BC₂¹⁶⁺ as an isosceles triangle with an apex of 120°, lowest π state: a lower bound from the local energy, built term by term

An electron moves around these fixed nuclei, with positions (x, y, z) in bohr:
  1: charge 5 at (−0.39, 0, 0)
  2: charge 6 at (0.11, 0.87, 0)
  3: charge 6 at (0.11, −0.87, 0)
E is the lowest level that is odd in z. In atomic units, without the constant repulsion between the nuclei, H = −∇²/2 + V, where V is the sum over the nuclei of −(charge)/(distance from the nucleus). The lowest such state is χ = z times a positive function, as it has no nodes beyond those that its symmetry forces. Since ∇²χ = 0, ∇²(χf) = χΔf, where Δf = ∇²f + 2∇χ·∇f/χ.
A variational calculation with many Gaussians gives E ≈ −14.066 (computed). The task is to prove a lower bound without a basis set.

Terms that are alike share a coefficient, and are written as sums:
  Σ is over all the nuclei
  Σ_A is over nucleus 1
  Σ_B is over nuclei 2 and 3
  Σ_K is over the pairs (1, 2) and (1, 3), 1.0 apart
  Σ_L is over the pair (2, 3), 1.7 apart
  Σ_T is over the triple (1, 2, 3)
Inside a sum, a, b and d are the electron's distances from the first, second and third nucleus. So |∇a| = 1 and Δa = 4/a, and c = ∇a·∇b is the cosine of the angle between the directions to the two nuclei. Also r² = x² + y² + z².

The local energy of φ = χ exp(−S) is
  W = Hφ/φ = V + ΔS/2 − |∇S|²/2.
For any state ψ of this symmetry, integration by parts gives ⟨ψ|H − W|ψ⟩ = ∫|∇ψ − ψ∇φ/φ|²/2 ≥ 0, so E ≥ inf W (Barta's inequality). Here S must be finite inside the region. It may have cusps, but no kink across a surface, which would add a delta function to W. W is concave in the coefficients of S, so optimizing them is a convex problem with one constraint for each configuration, and only a few constraints are active. Adding a multiple of f to S changes W at the rate Δf/2 − ∇S·∇f. It can raise the best bound by at most its coefficient times the sum of these rates, weighted by the active constraints' Lagrange multipliers. Limits are for ε → 0⁺. Where W diverges, the constraint is that its leading coefficient is not negative, and the rates are those of that coefficient. The rates use the printed coefficients. Multipliers and optimized values are only computed. The multipliers add up to 1, apart from those where W diverges, and negligible ones are left out. “Proved” means that W ≥ the bound was verified for all configurations by interval arithmetic on boxes, with 1/r as a coordinate far away, and with each pole bounded through its coefficient. Proved bounds are rounded down, and the gaps and their percentages come from the bounds and E as printed.

Start with S = α Σ_A(a) + β Σ_B(a), a product of orbitals on all the nuclei. W's poles at the nuclei must not be negative, so α ≥ 5/2 and β ≥ 3. But far away all the ∇a are parallel, so |∇S|² tends to at least 289/4, and the best bound is only −289/8. S needs each cusp only near its own nucleus.

Each new term comes from a scan of simple ones, with additive constants sized from the variational calculation. Every candidate in turn is added, with all the coefficients roughly optimized, and one is picked by how close its bound comes to the computed E, with a penalty for a long formula. The other candidates shown are sampled afterwards, favouring those that gain, but leaving out any that beat it or nearly tie. Pairs of the candidates shown are tried too, though some may be skipped. A pair is kept only if it looks clearly better than those tried that include the term picked and have no tiny coefficient. The search also tries dropping a term that it added earlier, or changing any additive constant in it. These tries are reported only when they are adopted.

Round 1. About 180 candidates are tried for a term γf, including these:
  f = Σ_A(a²/(0.5 + a)), Δf = Σ_A(10/(0.5 + a) − 8a/(0.5 + a)² + 2a²/(0.5 + a)³).
  f = Σ_L(1/(a² + b²)), Δf = Σ_L(−20/(a² + b²)² + 8a²/(a² + b²)³ + 8b²/(a² + b²)³ + 16abc/(a² + b²)³).
  f = Σ_T(ln(a + b + d)).
  f = z²/(0.5 + r²)², Δf = 6/(0.5 + r²)² − 36z²/(0.5 + r²)³ + 24r²z²/(0.5 + r²)⁴.
  f = Σ_L(ab/(2 + a + b)), Δf = Σ_L(4a/(b(2 + a + b)) + 4b/(a(2 + a + b)) + 2c/(2 + a + b) − 2a(3 + c)/(2 + a + b)² − 2b(3 + c)/(2 + a + b)² + 4ab(1 + c)/(2 + a + b)³).
  f = ln(1.5 Σ_A(exp(−1.5a)) + Σ_B(exp(−1.5a))).
  f = Σ_A(a²/(2 + a)), Δf = Σ_A(10/(2 + a) − 8a/(2 + a)² + 2a²/(2 + a)³).
With all the coefficients optimized again:
  f | best γ | bound
  Σ_A(a²/(0.5 + a)) | −4.5 | −24.29
  Σ_L(1/(a² + b²)) | no gain (meaning under about 1% of what is left to gain)
  Σ_T(ln(a + b + d)) | 8.2 | −30.24
  z²/(0.5 + r²)² | no gain
  Σ_L(ab/(2 + a + b)) | 10 | −16.51
  ln(1.5 Σ_A(exp(−1.5a)) + Σ_B(exp(−1.5a))) | −2.7 | −14.40
  Σ_A(a²/(2 + a)) | −4.6 | −23.55
Keep ln(1.5 Σ_A(exp(−1.5a)) + Σ_B(exp(−1.5a))), so that S = α Σ_A(a) + β Σ_B(a) + γ ln(1.5 Σ_A(exp(−1.5a)) + Σ_B(exp(−1.5a))).
With γ = −2.68, β = 0.36 and α = −0.3, E ≥ −14.42 is proved, which leaves a gap of 0.35 to the computed E.
At the optimum, the active constraints are:
  (1) (−0.18, 0, 0.58), 0.62 from nucleus 1: multiplier 0.66
  (2) (−0.32, 0.98, 0), 0.44 from nucleus 2: multiplier 0.34

Round 2. About 170 candidates are tried for a term δf, including these:
  f = ln(10 Σ_A(exp(−2.5a)) + Σ_B(exp(−2.5a))).
  f = x²/(1 + r²)², Δf = 2/(1 + r²)² − 36x²/(1 + r²)³ + 24r²x²/(1 + r²)⁴.
  f = ln(1.5 Σ_A(exp(−4a)) + Σ_B(exp(−4a))).
  f = Σ_A(ln(2 + a)), Δf = Σ_A(4/(a(2 + a)) − 1/(2 + a)²).
  f = Σ_A(√(1 + a²)), Δf = Σ_A(5/√(1 + a²) − a²/((1 + a²)√(1 + a²))).
With all the coefficients optimized again:
  f | rates at (1), (2) | weighted sum | best δ | bound
  ln(10 Σ_A(exp(−2.5a)) + Σ_B(exp(−2.5a))) | −0.204, 0.506 | 0.037 | no gain
  x²/(1 + r²)² | 0.46, −0.14 | 0.26 | 0.088 | −14.38
  ln(1.5 Σ_A(exp(−4a)) + Σ_B(exp(−4a))) | 0.83, −2.9 | −0.44 | −0.034 | −14.39
  Σ_A(ln(2 + a)) | −0.0093, −0.13 | −0.050 | −2.4 | −14.28
  Σ_A(√(1 + a²)) | 0.40, 0.023 | 0.27 | 0.78 | −14.25
Keep Σ_A(√(1 + a²)), so that S = α Σ_A(a) + β Σ_B(a) + γ ln(1.5 Σ_A(exp(−1.5a)) + Σ_B(exp(−1.5a))) + δ Σ_A(√(1 + a²)).
With δ = 0.8, γ = −2.8, β = 0.269 and α = −0.74, E ≥ −14.258 is proved, which leaves a gap of 0.19.
At the optimum, the active constraints are:
  (1) (−0.02, 0, 0.48), 0.61 from nucleus 1: multiplier 0.67
  (2) (−0.3, 1.2, 0), 0.53 from nucleus 2: multiplier 0.33
  (3) (ε − 0.39, 0, 0), on nucleus 1: εW → 2α − 2.31γ − 5 (to three digits), multiplier 0.1

Round 3. About 160 candidates are tried for a term ηf, including these:
  f = 1/(1 + r²), Δf = 8r²/(1 + r²)³ − 10/(1 + r²)².
  f = Σ_K((a − b)⁴), Δf = Σ_K(16(a − b)³/a − 16(a − b)³/b + 24(1 − c)(a − b)²).
  f = Σ_L(1/(a + b)), Δf = Σ_L(−4/(a(a + b)²) − 4/(b(a + b)²) + 4(1 + c)/(a + b)³).
  f = x²y²/(1 + r²)³, Δf = 2x²/(1 + r²)³ + 2y²/(1 + r²)³ − 78x²y²/(1 + r²)⁴ + 48r²x²y²/(1 + r²)⁵.
  f = Σ_B(√(0.5 + a²)), Δf = Σ_B(5/√(0.5 + a²) − a²/((0.5 + a²)√(0.5 + a²))).
One more from the sample is left out, because its weighted sum of rates is unreliable.
With all the coefficients optimized again:
  f | rates at (1), (2), (3) | weighted sum | best η | bound
  1/(1 + r²) | −1.1, 1.1, 0 | −0.37 | −0.039 | −14.247
  Σ_K((a − b)⁴) | 2.8, −2.9, −16 | −0.68 | no gain
  Σ_L(1/(a + b)) | −0.274, 0.639, 0 | 0.027 | no gain
  x²y²/(1 + r²)³ | 0.00021, −0.055, 0 | −0.018 | −0.25 | −14.250
  Σ_B(√(0.5 + a²)) | 1.6, −2.5, 0 | 0.25 | 0.38 | −14.198
Keep Σ_B(√(0.5 + a²)), so that S = α Σ_A(a) + β Σ_B(a) + γ ln(1.5 Σ_A(exp(−1.5a)) + Σ_B(exp(−1.5a))) + δ Σ_A(√(1 + a²)) + η Σ_B(√(0.5 + a²)).
With η = 0.38, δ = 0.7, γ = −2.89, β = −0.02 and α = −0.83, E ≥ −14.201 is proved, which leaves a gap of 0.14.
At the optimum, the active constraints are:
  (1) (−0.2, 0, 0.9), 0.92 from nucleus 1: multiplier 0.41
  (2) (−0.32, 1, 0), 0.45 from nucleus 2: multiplier 0.35
  (3) (0, 0, 0), 0.39 from nucleus 1: multiplier 0.24

Round 4. About 150 candidates are tried for a term ζf, including these:
  f = ln(Σ(1/(0.3 + a))), for which, with m for the sum, ∇m = Σ((−1/(0.3 + a)²)∇a), Δm = Σ(2/(0.3 + a)³ − 4/(a(0.3 + a)²)) and Δf = Δm/m − |∇m|²/m².
  f = x²/(1 + r²)².
  f = Σ_L((a − b)⁴), Δf = Σ_L(16(a − b)³/a − 16(a − b)³/b + 24(1 − c)(a − b)²).
  f = ln(Σ(a)), for which, with m for the sum, ∇m = Σ((1)∇a), Δm = Σ(4/a) and Δf = Δm/m − |∇m|²/m².
  f = x/(1 + r²)², Δf = 24r²x/(1 + r²)⁴ − 28x/(1 + r²)³.
One more from the sample is left out, because its weighted sum of rates is unreliable.
With all the coefficients optimized again:
  f | rates at (1), (2), (3) | weighted sum | best ζ | bound
  ln(Σ(1/(0.3 + a))) | 1.26, 0.203, −2.21 | 0.057 | no gain
  x²/(1 + r²)² | 0.28, −0.12, 1 | 0.31 | 0.10 | −14.176
  Σ_L((a − b)⁴) | 0, −29, 0 | −10 | −0.0071 | −14.151
  ln(Σ(a)) | −1.3, −0.67, 3.8 | 0.14 | 0.046 | −14.193
  x/(1 + r²)² | −0.12, 0.37, −1.8 | −0.35 | −0.030 | −14.193
Keep Σ_L((a − b)⁴), so that S = α Σ_A(a) + β Σ_B(a) + γ ln(1.5 Σ_A(exp(−1.5a)) + Σ_B(exp(−1.5a))) + δ Σ_A(√(1 + a²)) + η Σ_B(√(0.5 + a²)) + ζ Σ_L((a − b)⁴).
With ζ = −0.007, η = 0.4, δ = 0.67, γ = −2.78, β = −0.013 and α = −0.713, E ≥ −14.153 is proved, which leaves a gap of 0.087.
At the optimum, the active constraints are:
  (1) (−0.2, 0.8, 0.63), 0.71 from nucleus 2: multiplier 0.7
  (2) (0, 0, 0.2), 0.44 from nucleus 1: multiplier 0.21
  (3) (−0.18, 0.75, 0), 0.31 from nucleus 2: multiplier 0.09
  (4) (ε − 0.39, 0, 0), on nucleus 1: εW → 2α − 2.31γ − 5 (to three digits), multiplier 0.0078

Round 5. About 150 candidates are tried for a term κf, including these:
  f = ln(30 Σ_A(exp(−6a)) + Σ_B(exp(−6a))).
  f = x²/(1 + r²), Δf = 2/(1 + r²) − 18x²/(1 + r²)² + 8r²x²/(1 + r²)³.
  f = Σ_K(1/(a² + b²)), Δf = Σ_K(−20/(a² + b²)² + 8a²/(a² + b²)³ + 8b²/(a² + b²)³ + 16abc/(a² + b²)³).
  f = ln(10 Σ_A(exp(−3a)) + Σ_B(exp(−3a))).
  f = x²/(1 + r²)².
Two more from the sample are left out, because their weighted sums of rates are unreliable.
With all the coefficients optimized again:
  f | rates at (1), (2), (3), (4) | weighted sum | best κ | bound
  ln(30 Σ_A(exp(−6a)) + Σ_B(exp(−6a))) | 9.4, −15, −5.6, −12 | 2.8 | 0.012 | −14.135
  x²/(1 + r²) | 0.32, 0.96, 0.11, 0 | 0.44 | 0.058 | −14.131
  Σ_K(1/(a² + b²)) | 3.2, −8.0, −12, 0 | −0.52 | no gain
  ln(10 Σ_A(exp(−3a)) + Σ_B(exp(−3a))) | 3.8, −7.1, −5.9, −5.9 | 0.59 | 0.070 | −14.134
  x²/(1 + r²)² | 0.16, 0.92, 0.038, 0 | 0.31 | 0.076 | −14.133
Keep x²/(1 + r²), so that S = α Σ_A(a) + β Σ_B(a) + γ ln(1.5 Σ_A(exp(−1.5a)) + Σ_B(exp(−1.5a))) + δ Σ_A(√(1 + a²)) + η Σ_B(√(0.5 + a²)) + ζ Σ_L((a − b)⁴) + κx²/(1 + r²).
With κ = 0.06, ζ = −0.009, η = 0.37, δ = 0.72, γ = −2.76, β = −0.009 and α = −0.692, E ≥ −14.133 is proved, which leaves a gap of 0.067.

In all, S = −0.692 Σ_A(a) − 0.009 Σ_B(a) − 2.76 ln(1.5 Σ_A(exp(−1.5a)) + Σ_B(exp(−1.5a))) + 0.72 Σ_A(√(1 + a²)) + 0.37 Σ_B(√(0.5 + a²)) − 0.009 Σ_L((a − b)⁴) + 0.06x²/(1 + r²)
gives E ≥ −14.133. The gap is 0.48% of the binding energy, −E.